Weighted clusters for the spin-1/2 Heisenberg model on the rhombohedral lattice, J = (−1, 0.6)

Spins 1/2 sit on the infinite rhombohedral lattice (triangular layers in ABC stacking). Its 3D cell has one site (A), and A(1,−1,0) is A shifted by (1,−1,0) cells. Each cell's six bonds form two symmetry classes:
class 1, J₁ = −1: A–A(1,−1,0), A–A(1,0,1), A–A(0,1,1) (in a layer, making sheets)
class 2, J₂ = 0.6: A–A(1,0,0), A–A(0,1,0), A–A(0,0,1) (between layers, making a connected net)
H = Σ J Sᵢ·Sⱼ counts each bond once, with ħ = 1. Bound the ground-state energy per site, e.

Bounds are rounded outwards (lower ones down, upper ones up), and a tiny safety margin can shift even round values. Gaps and percentages come from the printed numbers.

Let c₁, c₂ be the means of ⟨S·S⟩ over each class. Then e = −3c₁ + 1.8 c₂. Adding angular momenta shows −c₁ ≥ −1/4 on a bond and 6c₂ ≥ −2 on a six-arm star (A, A(1,0,0), A(−1,0,0), A(0,1,0), A(0,−1,0), A(0,0,1), A(0,0,−1)). Multiplying by 3 and 0.3 and summing gives e ≥ −1.3500.

Any state bounds e from above. These repeat a unit along the given cell vectors, perhaps with commuting or disjoint gates on top, so that interval arithmetic can evaluate them on the infinite lattice.
optimized unit | repeated by | e ≤
two unentangled spins | (1,1,0) (1,0,1) (0,1,1) | −1.2 + 10⁻⁶
two spins with 12 commuting gates exp(−iθSᶻSᶻ), one a bond, in local axes | (1,1,0) (1,0,1) (0,1,1) | −1.2376
one 16-site cluster | (3,−1,0) (1,−2,1) (0,2,2) | −1.2200
one 16-site cluster joined by four 4-site gates | (3,−1,0) (1,−2,1) (0,2,2) | −1.2321

For Anderson's cluster bound, spread one cell's total couplings, −3 for c₁ and 1.8 for c₂, over the matching terms in a cluster, to make an operator W. Averaged over its symmetry copies, ⟨W⟩ = e in the ground state, so e ≥ λ for its lowest eigenvalue λ. The weights can be tuned, and other terms added with weights that cancel over equivalent places, since neither changes that average. These are six of 50 clusters tried with tuned weights, each the best trade-off of bound and simplicity in its size range, except V, picked as a weaker contrast:
I, a triangle with two of its 22 neighbours: A, A(1,0,0), A(0,0,−1), A(0,1,0), A(0,−1,0)
II, A with six of its twelve neighbours: A, A(1,0,0), A(−1,0,0), A(0,1,0), A(0,−1,0), A(0,0,1), A(0,0,−1)
III, a tetrahedron with six of its 24 neighbours: A, A(1,0,0), A(0,1,0), A(0,0,−1), A(1,1,1), A(1,−1,−1), A(−1,1,−1), A(−1,0,0), A(0,−1,0), A(0,0,1)
IV, A with six of its twelve neighbours and six further sites: A, A(1,0,0), A(−1,0,0), A(0,1,0), A(0,−1,0), A(0,0,1), A(0,0,−1), A(1,1,1), A(1,−1,1), A(1,−1,−1), A(−1,1,1), A(−1,1,−1), A(−1,−1,−1)
V, A with six of its twelve neighbours and six further sites: A, A(1,0,0), A(−1,0,0), A(0,1,0), A(0,−1,0), A(0,0,1), A(0,0,−1), A(2,0,0), A(−2,0,0), A(0,2,0), A(0,−2,0), A(0,0,2), A(0,0,−2)
VI, a tetrahedron with nine of its 24 neighbours and one further site: A, A(1,0,0), A(0,1,0), A(0,0,−1), A(1,1,0), A(1,0,−1), A(0,1,−1), A(1,1,−1), A(1,1,1), A(1,−1,−1), A(−1,1,−1), A(−1,0,0), A(0,−1,0), A(0,0,1)

The table has certified lower bounds on e, with the number of free weights in brackets. The gap is from a row's best bound to the best trial state's energy, relative to that energy's magnitude, 1.2376.
cluster | sites | bonds by class | equal weights | tuned weights | added pair terms | added four-site terms | gap | seconds
I | 5 | 3+4 | −1.4251 | −1.4251 (3) | none free | −1.4251 (4) | 15% | <0.1
II | 7 | 6+6 | −1.3501 | none free | none free | none free | 9.1% | <0.1
III | 10 | 12+6 | −1.3380 | −1.3230 (3) | −1.3215 (4) | −1.3215 (13) | 6.8% | 0.4
IV | 13 | 18+6 | −1.3317 | −1.3169 (1) | −1.3146 (3) | −1.3145 (13) | 6.2% | 1
V | 13 | 6+12 | −1.4142 | −1.3494 (1) | −1.3453 (2) | none free | 8.7% | 1
VI | 14 | 15+18 | −1.3454 | −1.3215 (7) | −1.3111 (13) | not run | 5.9% | 3
On VI, tuned weights close 22% of the gap from −1.3454 and added pair terms 9.6%. The 10 sites of III beat the 13 of V by 0.0238.

Number the sites of IV from 1 to 13. Each row's terms share its weight evenly.
for | terms | equal weight | mean in a ground state of that W | tuned weight
c₁ | 2–4, 2–7, 3–5, 3–6, 4–7, 5–6 | −1 | 0.250 | 1.8
c₁ | 2–8, 2–10, 3–11, 3–13, 4–8, 4–12, 5–9, 5–13, 6–9, 6–11, 7–10, 7–12 | −2 | 0.243 | −4.8
c₂ | 1–2, 1–3, 1–4, 1–5, 1–6, 1–7 | 1.8 | −0.331 | 1.8
Equal weights let c₁ be 0.243 on 2–8 but 0.250 on the equivalent 2–4. Tuning gives these two terms the weights −0.40 and 0.30, and both means become 0.245 in a mixture of the tuned W's lowest states. For total Sᶻ = 7/2, 9/2, 11/2, 13/2, W's lowest levels are −1.3170, −1.3170, −1.3170, −0.3000, and no other sector goes below the least of them. With these rounded weights, interval Cholesky factorization proves W ≥ −1.3170, so e ≥ −1.3170. The table's −1.3169 comes from a separate certificate, with the weights tuned to seven decimals.

That optimum still tells apart operators that the lattice makes equivalent. Added terms equalize the set below, the best of up to four tried, using one of the two further free weights.
added terms | mean beforehand | weight
S·S on 2–5, 2–6, 3–4, 3–7, 4–6, 5–7 | 0.246 | 1.6
S·S on 2–9, 3–12, 4–11, 5–10, 6–8, 7–13 | 0.244 | −1.6
The three earlier weights are now 0.8, −3.8, 1.8. With this rounding, W ≥ −1.3148, so e ≥ −1.3148, a gain of 0.0022. The table's −1.3146 comes from a separate certificate, with all three free weights tuned to seven decimals.

The best lower bound is the table's entry for VI with added pair terms, whose certificate isn't printed. So −1.3111 ≤ e ≤ −1.2376, which is 0.0376 to 0.1111 below the unentangled state's −1.2. Quantum Monte Carlo on 1000 sites at temperature 1/40 gives an uncertified −1.2461 ± 0.0003, 88% of the way from the lower bound to the upper.
uncertified mean | optimum of cluster VI | best trial state | difference × coefficient in e
c₁ | 0.2472 | 0.2431 | 0.0123
c₂ | −0.3165 | −0.2824 | 0.0614
The last column adds up to 0.0737, which differs from cluster VI's gap of 0.0735 owing to rounding.

Retuning cluster IV, without added terms, at other values of J₂ gives these bounds, beside its uncertified means:
J₂ | e ≥ | c₁ | c₂
0.2 | −0.9330 | 0.25 | −0.31
0.4 | −1.1235 | 0.25 | −0.32
0.8 | −1.5115 | 0.24 | −0.33
1 | −1.7069 | 0.24 | −0.33
1.4 | −2.0989 | 0.24 | −0.33
Used as a trial state at another J₂, the original ground state has energy e + (3c₂)(J₂ − 0.6), which can't be below that row's bound. Since e ≤ −1.2376, J₂ = 1.4 gives c₂ ≥ (−2.0989 + 1.2376)/2.4 ≥ −0.359 and J₂ = 0.2 gives c₂ ≤ (−0.9330 + 1.2376)/(−1.2) ≤ −0.253.